Ground-state bootstrap of a Fermi–Pasta–Ulam–Tsingou chain with fixed ends

On the whole of ℝ³, with ħ = 1, H = ½(p_x² + p_y² + p_z²) + V and
  V = 0.1[x³ + (y − x)³ + (z − y)³ − z³] + 0.1[x⁴ + (y − x)⁴ + (z − y)⁴ + z⁴] + 0.25(x² + y² + z²).
Bound the ground energy E₀ on both sides.

Bounds, including derived ones, are rounded outwards (lower ones down, upper ones up). Widths, growth factors and percentages come from the printed numbers, and keep two significant digits.

Expanded, V = 0.2x⁴ − 0.4x³y + 0.6x²y² − 0.4xy³ + 0.2y⁴ − 0.4y³z + 0.6y²z² − 0.4yz³ + 0.2z⁴ + 0.3x²y − 0.3xy² + 0.3y²z − 0.3yz² + 0.25x² + 0.25y² + 0.25z². The ground state is invariant under (x, y, z) → (−z, −y, −x). The partial derivatives of V are
  V_x = 0.8x³ − 1.2x²y + 1.2xy² − 0.4y³ + 0.6xy − 0.3y² + 0.5x
  V_y = −0.4x³ + 1.2x²y − 1.2xy² + 0.8y³ − 1.2y²z + 1.2yz² − 0.4z³ + 0.3x² − 0.6xy + 0.6yz − 0.3z² + 0.5y
  V_z = −0.4y³ + 1.2y²z − 1.2yz² + 0.8z³ + 0.3y² − 0.6yz + 0.5z
Stationarity, ⟨[H, O]⟩ = 0, gives
  O = xp_x: ⟨p_x²⟩ = 0.8⟨x⁴⟩ − 1.2⟨x³y⟩ + 1.2⟨x²y²⟩ − 0.4⟨xy³⟩ + 0.6⟨x²y⟩ − 0.3⟨xy²⟩ + 0.5⟨x²⟩
  O = yp_y: ⟨p_y²⟩ = −0.4⟨x³y⟩ + 1.2⟨x²y²⟩ − 1.2⟨xy³⟩ + 0.8⟨y⁴⟩ − 1.2⟨y³z⟩ + 1.2⟨y²z²⟩ − 0.4⟨yz³⟩ + 0.3⟨x²y⟩ − 0.6⟨xy²⟩ + 0.6⟨y²z⟩ − 0.3⟨yz²⟩ + 0.5⟨y²⟩
  O = p_x: 0.8⟨x³⟩ − 1.2⟨x²y⟩ + 1.2⟨xy²⟩ − 0.4⟨y³⟩ + 0.6⟨xy⟩ − 0.3⟨y²⟩ + 0.5⟨x⟩ = 0
  O = xp_y − yp_x: −0.4⟨x⁴⟩ + 0.4⟨x³y⟩ − 0.4⟨xy³⟩ − 1.2⟨xy²z⟩ + 1.2⟨xyz²⟩ − 0.4⟨xz³⟩ + 0.4⟨y⁴⟩ + 0.3⟨x³⟩ − 0.6⟨x²y⟩ − 0.6⟨xy²⟩ + 0.6⟨xyz⟩ − 0.3⟨xz²⟩ + 0.3⟨y³⟩ = 0
  O = yp_z − zp_y: 0.4⟨x³z⟩ − 1.2⟨x²yz⟩ + 1.2⟨xy²z⟩ − 0.4⟨y⁴⟩ + 0.4⟨y³z⟩ − 0.4⟨yz³⟩ + 0.4⟨z⁴⟩ − 0.3⟨x²z⟩ + 0.6⟨xyz⟩ + 0.3⟨y³⟩ − 0.6⟨y²z⟩ − 0.6⟨yz²⟩ + 0.3⟨z³⟩ = 0
So E₀ = ⟨ε⟩, with ε = 0.6x⁴ − 1.2x³y + 1.8x²y² − 1.2xy³ + 0.6y⁴ − 1.2y³z + 1.8y²z² − 1.2yz³ + 0.6z⁴ + 0.75x²y − 0.75xy² + 0.75y²z − 0.75yz² + 0.5x² + 0.5y² + 0.5z².

Every state has ⟨O†O⟩ ≥ 0, and the ground state also has ⟨O†[H, O]⟩ ≥ 0, as O cannot lower its energy. For O = ∂_x + W, with a polynomial W, these are ⟨P⟩ ≥ 0 and ⟨N⟩ ≥ 0, where
  P = xV_x + W² − W_x, N = ½V_xx − 2WV_x + 0.5|∇W|², and likewise in the other variables.

From below:
  O = ∂_x − 0.1 + x − 0.2y + 0.1x² + 0.1xy: P₁ = 0.81x⁴ − 1.18x³y + 1.21x²y² − 0.4xy³ + 0.2x³ + 0.76x²y − 0.34xy² + 1.48x² − 0.42xy + 0.04y² − 0.4x − 0.06y − 0.99
  O = ∂_y − 0.2x + 1.1y − 0.2z + 0.2x² − 0.2xy + 0.2yz − 0.2z²: P₂ = 0.04x⁴ − 0.48x³y + 1.24x²y² + 0.08x²yz − 0.08x²z² − 1.2xy³ − 0.08xy²z + 0.08xyz² + 0.8y⁴ − 1.2y³z + 1.24y²z² − 0.48yz³ + 0.04z⁴ − 0.08x³ + 0.82x²y − 0.08x²z − 1.04xy² + 0.08xz² + 1.04y²z − 0.82yz² + 0.08z³ + 0.04x² − 0.44xy + 0.08xz + 1.71y² − 0.44yz + 0.04z² + 0.2x − 0.2z − 1.1
  O = ∂_z + 0.1 − 0.2y + z − 0.1yz − 0.1z²: P₃ = −0.4y³z + 1.21y²z² − 1.18yz³ + 0.81z⁴ + 0.34y²z − 0.76yz² − 0.2z³ + 0.04y² − 0.42yz + 1.48z² + 0.06y + 0.4z − 0.99
  ε − 0.5P₁ − 0.5P₂ − 0.5P₃ = 0.175x⁴ − 0.37x³y + 0.575x²y² − 0.04x²yz + 0.04x²z² − 0.4xy³ + 0.04xy²z − 0.04xyz² + 0.2y⁴ − 0.4y³z + 0.575y²z² − 0.37yz³ + 0.175z⁴ − 0.06x³ − 0.04x²y + 0.04x²z − 0.06xy² − 0.04xz² + 0.06y²z + 0.04yz² + 0.06z³ − 0.26x² + 0.43xy − 0.04xz − 0.395y² + 0.43yz − 0.26z² + 0.1x − 0.1z + 1.54
This is 1.28 plus a sum of squares, whose exact Gram matrix has size 10.
Hence E₀ ≥ 1.28.

From above:
  O = ∂_x + 1.7x: N₄ = −2.72x⁴ + 4.08x³y − 4.08x²y² + 1.36xy³ − 2.04x²y + 1.02xy² − 0.5x² − 1.2xy + 0.6y² + 0.3y + 1.695
  O = ∂_y + 1.8y: N₅ = 1.44x³y − 4.32x²y² + 4.32xy³ − 2.88y⁴ + 4.32y³z − 4.32y²z² + 1.44yz³ − 1.08x²y + 2.16xy² − 2.16y²z + 1.08yz² + 0.6x² − 1.2xy − 0.6y² − 1.2yz + 0.6z² − 0.3x + 0.3z + 1.87
  O = ∂_z + 1.7z: N₆ = 1.36y³z − 4.08y²z² + 4.08yz³ − 2.72z⁴ − 1.02y²z + 2.04yz² + 0.6y² − 1.2yz − 0.5z² − 0.3y + 1.695
  −ε − 0.32N₄ − 0.3N₅ − 0.32N₆ − 0.05V_x + 0.05V_z = 0.2704x⁴ − 0.5376x³y + 0.8016x²y² − 0.5312xy³ + 0.264y⁴ − 0.5312y³z + 0.8016y²z² − 0.5376yz³ + 0.2704z⁴ − 0.04x³ + 0.2868x²y − 0.2844xy² + 0.2844y²z − 0.2868yz² + 0.04z³ − 0.52x² + 0.714xy − 0.674y² + 0.714yz − 0.52z² + 0.065x − 0.065z − 1.6458
This is −2.28 plus a sum of squares, whose exact Gram matrix has size 9.
Hence E₀ ≤ 2.28.

Give weight 1 to x, y and z and weight 2 to each momentum. Both conditions, for all O up to a total weight, and stationarity, for products of two such O, form a semidefinite program in the moments. Its least and greatest ⟨H⟩ bound E₀, and its duals are checked exactly. The width between the bounds is relative to the zero-point energy, E₀ − min V ≈ 1.61.

constraints | free moments | lower | upper | width | seconds
⟨V⟩ with position moments only | 18 | −0.0001 | none | — | 0.03
weight 2, without ⟨O†[H, O]⟩ ≥ 0 | 16 | 1.34 | none | — | 0.03
weight 2 (13 operators) | 24 | 1.34 | 2.08 | 0.46 | 0.06
weight 3 (32 operators) | 68 | 1.6079 | 1.632 | 0.015 | 0.4
weight 4 (71 operators) | 135 | 1.609948 | 1.61020 | 1.6×10⁻⁴ | 4
weight 5 (140 operators) | 274 | 1.60995876 | 1.60995906 | 1.9×10⁻⁷ | 42

Trial states give E₀ ≤ 1.685 (Hartree product) and E₀ ≤ 1.60995880 (24 oscillator states a variable). The bootstrap's upper bound passes the first at weight 3.

With constraints left out at weight 3, each bound's distance from the opposite end of the best interval, [1.60995876, 1.60995880], grows by the factor in brackets:

restriction | lower | upper
no O above weight 2 mixes variables | 1.522 (×43) | 1.78 (×7.7)
no O above weight 2 mixes three variables | 1.6078 (×1.0) | 1.632 (×1.0)
⟨O†O⟩ only without momenta | 0.71 (×440) | 1.96 (×16)
⟨O†O⟩ only to weight 2 | 1.34 (×130) | 2.08 (×21)
no O of weight 3 acts on y | 1.48 (×63) | 1.88 (×12)

The same constraints bound other means. The further columns are uncertified.

mean of | certified at weight 3 | a loose optimum at weight 2, without ⟨O†[H, O]⟩ ≥ 0 | Hartree product state
x | [0.028, 0.042] | 0.047 | 0.059
x² | [0.4118, 0.4215] | 0.51 | 0.38
y² | [0.411, 0.425] | 0.50 | 0.34
xy | [0.0883, 0.0955] | 0.083 | 0 within 10⁻⁴
xz | [0.0229, 0.0328] | 0.023 | −0.0035
x⁴ | [0.492, 0.517] | 0.29 | 0.41
p_x² | [0.637, 0.648] | 0.51 | 0.67

The covariance of x and y is in [0.0883, 0.0955], so they are correlated. The variance of x is at least 0.41, so the dipole sum rule makes its polarizability at least 4 × 0.41² ≥ 0.672. A Gaussian with variances 0.37, 0.34 and 0.37, centred at (0.06, 0, −0.06), gives E₀ ≤ 1.6922, above the best upper bound by 5.1% of the zero-point energy.